Which solvable potential comes closest to a potential that changes its power?

In the continuum in three dimensions, H = −∇² + V(r) (ħ = 1, mass ½), with V(r) = 4r√(1 + r²). With n radial nodes, bound the levels (n = 0, ℓ = 0), (n = 0, ℓ = 2), (n = 1, ℓ = 1) and (n = 2, ℓ = 0) by pointwise comparison with solvable potentials. Errors, in brackets, are relative to the kinetic energy.

Bounds are rounded outwards (lower ones down, upper ones up). Errors and the gap come from the printed numbers.

Let U be V plus the centrifugal term. If U − W ≥ c everywhere, min–max puts each level above c plus W's level, and U − W ≤ c puts it below. Each c is proved in interval arithmetic, for rounded parameters. Only some of the forms tried are listed. On each side the last is the best, leaving aside any that barely improves on a simpler one. Errors are measured from the middle of the node count's interval.

For n = 0, ℓ = 0, U = 4r√(1 + r²), and a validated node count gives 7.4432 < E < 7.4433, with a kinetic energy near 3.14.
- The oscillator form, W = s(s − 1)/r² + b²r², has the level b(4n + 2s + 1). With s = 1 and b = 2: W = 4r² and U − W ≥ 0, tightest at r = 0. Adding 2·3 ≈ 6.000 gives E ≥ 6.00 (46%).
- Pseudoharmonic, with s = 0.92 and b = 2: W = −0.0736/r² + 4r² and U − W ≥ 1.526, tightest at r ≈ 0.46. Adding 2·2.84 ≈ 5.680 gives E ≥ 7.20 (7.7%).
- The Pöschl–Teller form, W = α²s(s − 1)/sinh²(αr) − α²b(b + 1) sech²(αr), has the level −α²(b − s − 2n)² if b > s + 2n. With α = 0.31, s = 0.97 and b = 22.4: W = −0.00279651/sinh²(0.31r) − 50.371776 sech²(0.31r) and U − W ≥ 51.5033, tightest at r ≈ 0.35 and 1.1. Adding −(0.31·21.43)² ≈ −44.1334 gives E ≥ 7.369 (2.4%).
- Oscillator, with s = 1 and b = 2.09: W = 4.3681r² and U − W ≤ 1.307, tightest at r ≈ 0.86. Adding 2.09·3 ≈ 6.270 gives E ≤ 7.58 (4.4%).
- From above, the search found no gain from moving s away from 1 in the oscillator form.
The gap is 6.7%. This is how far the two best curves lie from U:
r | 0.21 | 0.43 | 0.75 | 1.1 | 1.5
probability inside r | 2% | 15% | 50% | 83% | 97%
Pöschl–Teller, below | 0.173 | 0.013 | 0.042 | 0.001 | 0.203
oscillator, above | 0.641 | 0.242 | 0.014 | 0.051 | 0.319

For n = 0, ℓ = 2, U = 4r√(1 + r²) + 6/r², and a validated node count gives 15.72759 < E < 15.72760, with a kinetic energy near 7.10.
- Pseudoharmonic, with s = 2.95 and b = 2: W = 5.7525/r² + 4r² and U − W ≥ 1.9042, tightest at r ≈ 1.0. Adding 2·6.9 ≈ 13.8000 gives E ≥ 15.704 (0.33%).
- Pöschl–Teller, with α = 0.07, s = 2.97 and b = 413: W = 0.02866941/sinh²(0.07r) − 837.8118 sech²(0.07r) and U − W ≥ 839.53042, tightest at r ≈ 0.81 and 1.7. Adding −(0.07·410.03)² ≈ −823.81054 gives E ≥ 15.7198 (0.11%).
- Oscillator, with s = 3 and b = 2.03: W = 6/r² + 4.1209r² and U − W ≤ 1.5651, tightest at r ≈ 1.3. Adding 2.03·7 ≈ 14.2100 gives E ≤ 15.776 (0.68%).

For n = 1, ℓ = 1, U = 4r√(1 + r²) + 2/r², and a validated node count gives 19.6902 < E < 19.6903, with a kinetic energy near 9.10.
- Pseudoharmonic, with s = 1.93 and b = 2: W = 1.7949/r² + 4r² and U − W ≥ 1.856, tightest at r ≈ 0.86. Adding 2·8.86 ≈ 17.720 gives E ≥ 19.57 (1.3%).
- Pöschl–Teller, with α = 0.089, s = 1.96 and b = 257: W = 0.0149041536/sinh²(0.089r) − 525.209826 sech²(0.089r) and U − W ≥ 526.825, tightest at r ≈ 1.8. Adding −(0.089·253.04)² ≈ −507.1756 gives E ≥ 19.649 (0.45%).
- Oscillator, with s = 2 and b = 2.02: W = 2/r² + 4.0804r² and U − W ≤ 1.638, tightest at r ≈ 1.4. Adding 2.02·9 ≈ 18.180 gives E ≤ 19.82 (1.4%).

For n = 2, ℓ = 0, U = 4r√(1 + r²), and a validated node count gives 23.662 < E < 23.663, with a kinetic energy near 11.1.
- Oscillator, with s = 1 and b = 2: W = 4r² and U − W ≥ 0, tightest at r = 0. Adding 2·11 ≈ 22.00 gives E ≥ 22.0 (15%).
- Pseudoharmonic, with s = 0.92 and b = 2: W = −0.0736/r² + 4r² and U − W ≥ 1.526, tightest at r ≈ 0.46. Adding 2·10.84 ≈ 21.680 gives E ≥ 23.20 (4.2%).
- Pöschl–Teller, with α = 0.12, s = 0.97 and b = 144: W = −0.00041904/sinh²(0.12r) − 300.672 sech²(0.12r) and U − W ≥ 301.856, tightest at r ≈ 0.32. Adding −(0.12·139.03)² ≈ −278.343 gives E ≥ 23.51 (1.4%).
- Oscillator, with s = 1 and b = 2.01: W = 4.0401r² and U − W ≤ 1.737, tightest at r ≈ 1.7. Adding 2.01·11 ≈ 22.110 gives E ≤ 23.85 (1.7%).

By these comparisons, the step from (n = 0, ℓ = 2) up to (n = 1, ℓ = 1) is between 3.87 and 4.11, which proves their order.